Limits on short-range order in an alloy on the square-hexagon-dodecagon lattice

The infinite square-hexagon-dodecagon lattice has sites (1,−4), (3,−4), (4,−3), (4,−1), (−4,1), (3,1), (4,2), (−4,3), (1,3), (−3,4), (−1,4), (2,4), repeated with periods (5,5) and (−5,10), with metric R² = x² + xy + y². A fraction θ of the sites hold solute atoms (n = 1), and the rest host atoms (n = 0). Each symmetry class of pairs has a mean P = ⟨nᵢnⱼ⟩ and a Warren–Cowley parameter α = (P − θ²)/(θ − θ²).

class | R² | example | pairs per site
1 | 3 | (3,1) to (4,2) | 1/2
1′ | 3 | (4,−1) to (3,1) | 1/2
2 | 4 | (3,1) to (1,3) | 1/2
4 | 9 | (3,1) to (6,1) | 1

Bound α₄ from both sides, over all arrangements with (θ, α₁, α₁′, α₂) = (1/3, 0.05, 0.05, 0.35), (1/3, 0.25, 0.6, 0) or (1/2, −0.75, −0.1, −0.9).

An inequality that holds in every state of a small cluster can be averaged over all the cluster's symmetry images. That makes it a linear constraint on the moments (θ, P₁, P₁′, P₂, P₄) in any configuration, periodic or not. Below, a, b, c, … are the values on a cluster's sites, in order, and brackets give the classes of their pairs. Coexisting domains of periodic structures attain any weighted mean of their moments.

For (1/3, 0.05, 0.05, 0.35), P = (1 + 2α)/9.
Trivially P₁ ≥ 0, so α₁ ≥ −1/2. Let I be the pure host, with moments (0, 0, 0, 0, 0). Let II be solute atoms only at (6,1), (8,1), (4,2), (2,4), (1,6), (1,8), with periods (5,5), (−5,10) (12-site cell), with moments (1/2, 0, 1/3, 1/2, 1/6). The mixture (1/3) I + (2/3) II attains it.
On the pair a (3,1), b (4,2) [in class 1], L₁ = ⟨b(1−a)⟩ = θ − P₁ ≥ 0.
P₁ = θ − L₁ ≤ 1/3, so α₁ ≤ 1. Let III be the pure solute, with moments (1, 1, 1, 1, 1). The mixture (2/3) I + (1/3) III attains it.

Now fix α₁ = 0.05, so that P₁ = 11/90.
Trivially P₁′ ≥ 0, so α₁′ ≥ −1/2. Let IV be solute atoms only at (6,−29), (8,−29), (2,−21), (4,−21), (3,−19), (2,−6), (4,−6), (6,1), (8,1), (21,1), (−21,2), (−6,2), (−21,4), (−6,4), (1,6), (1,8), (−28,9), (−26,9), (1,21), (1,23), with periods (5,5), (−35,40) (60-site cell), with moments (1/3, 1/3, 0, 1/3, 0). Let V be solute atoms only where x ≡ 1, 3 mod 5 (12-site cell), with moments (1/2, 0, 0, 1/2, 1/2). The mixture (19/90) I + (11/30) IV + (19/45) V attains it.
On (4,−1), (3,1) [in class 1′], L₂ = ⟨a(1−b)⟩ = θ − P₁′ ≥ 0.
P₁′ = θ − L₂ ≤ 1/3, so α₁′ ≤ 1. Let VI be solute atoms only at (6,−29), (4,−28), (1,−22), (2,−21), (3,−19), (4,−18), (2,−11), (−22,1), (−12,1), (6,1), (11,1), (−21,2), (4,2), (1,3), (−18,4), (−6,4), (−1,4), (−23,9), (−24,11), (1,23), with periods (5,5), (−35,40) (60-site cell), with moments (1/3, 0, 1/3, 0, 0). The mixture (11/45) I + (19/30) VI + (11/90) III attains it.

Now fix α₁′ = 0.05, so that P₁ = 11/90 and P₁′ = 11/90.
Trivially P₂ ≥ 0, so α₂ ≥ −1/2. Let VII be solute atoms only where 4x − y ≡ 4, 7, 8, 11 mod 15 (12-site cell), with moments (1/2, 0, 0, 0, 1/2). Let VIII be solute atoms only at (2,−11), (1,−7), (4,−6), (4,−1), (−12,1), (8,1), (−6,2), (4,2), (1,3), (−3,4), (1,6), (1,11), with periods (5,5), (15,−15) (24-site cell), with moments (1/2, 1/3, 0, 0, 1/6). The mixture (19/90) I + (11/30) VI + (1/18) VII + (11/30) VIII attains it.
On (3,1), (1,3) [in class 2], L₃ = ⟨b(1−a)⟩ = θ − P₂ ≥ 0.
P₂ = θ − L₃ ≤ 1/3, so α₂ ≤ 1. The mixture (41/90) I + (19/45) V + (11/90) III attains it.

Now fix α₂ = 0.35, so that P₁ = 11/90, P₁′ = 11/90 and P₂ = 17/90.
Trivially P₄ ≥ 0, so α₄ ≥ −1/2. Let IX be solute atoms only where x ≡ 2, 3 mod 5 (12-site cell), with moments (1/3, 0, 0, 0, 0). Let X be solute atoms only where x + 2y ≡ 5, 7 mod 15 (12-site cell), with moments (1/3, 0, 1/6, 1/3, 0). The mixture (1/6) IX + (1/5) X + (4/15) VI + (11/30) IV attains it.
On (3,1), (6,1) [in class 4], L₄ = ⟨b(1−a)⟩ = θ − P₄ ≥ 0.
P₄ = θ − L₄ ≤ 1/3, so α₄ ≤ 1. The mixture (41/90) I + (13/45) VII + (2/15) V + (11/90) III attains it. These bounds on α₄ span 100% of a lone pair's range, −1/2 to 1.

For (1/3, 0.25, 0.6, 0), P = (1 + 2α)/9, so P₁ = 1/6, P₁′ = 11/45 and P₂ = 1/9.
On the triangle a (4,−1), b (3,1), c (4,2) [bc in class 1; ab in 1′; ac in 4], the integer N = a−b+c has ⟨N⟩ = θ and ⟨N²⟩ = 3θ − 2P₁ − 2P₁′ + 2P₄, so N(N−1) ≥ 0 gives L₅ = θ − P₁ − P₁′ + P₄ ≥ 0.
P₄ = P₁ + P₁′ + L₅ − θ ≥ 7/90, so α₄ ≥ −3/20. Let XI be solute atoms only where x − y ≡ 2 mod 3 (12-site cell), with moments (1/2, 1/2, 1/2, 0, 1/2). The mixture (1/10) I + (1/2) VI + (4/15) IV + (1/9) XI + (1/45) III attains it.
On the sites of L₅, (b+c−a)(b+c−a−1) ≥ 0 gives L₆ = θ + P₁ − P₁′ − P₄ ≥ 0.
P₄ = θ + P₁ − P₁′ − L₆ ≤ 23/90, so α₄ ≤ 13/20. The mixture (11/30) I + (7/30) VI + (8/45) VII + (1/9) XI + (1/9) III attains it. These bounds on α₄ span 53% of a lone pair's range, −1/2 to 1.

For (1/2, −0.75, −0.1, −0.9), P = (1 + α)/4, so P₁ = 1/16, P₁′ = 9/40 and P₂ = 1/40.
On the sites of L₅, (a+b+c−1)(a+b+c−2) ≥ 0 gives L₇ = 1 − 3θ + P₁ + P₁′ + P₄ ≥ 0.
P₄ = 3θ + L₇ − 1 − P₁ − P₁′ ≥ 17/80, so α₄ ≥ −3/20. Let XII be solute atoms only at (4,−1), (6,1), (4,2), (1,3), (−1,4), (1,6), with periods (5,5), (−5,10) (12-site cell), with moments (1/2, 0, 1/3, 0, 1/6). The mixture (7/80) VII + (1/20) V + (27/40) XII + (3/16) VIII attains it.
P₄ = θ + P₁ − P₁′ − L₆ ≤ 27/80, so α₄ ≤ 7/20. The mixture (3/40) VI + (33/80) VII + (33/80) XII + (3/40) XI + (1/40) III attains it. These bounds on α₄ span 25% of a lone pair's range, −1 to 1.

The searches whose results were kept took under 0.01 s, with candidate clusters and inequalities already listed.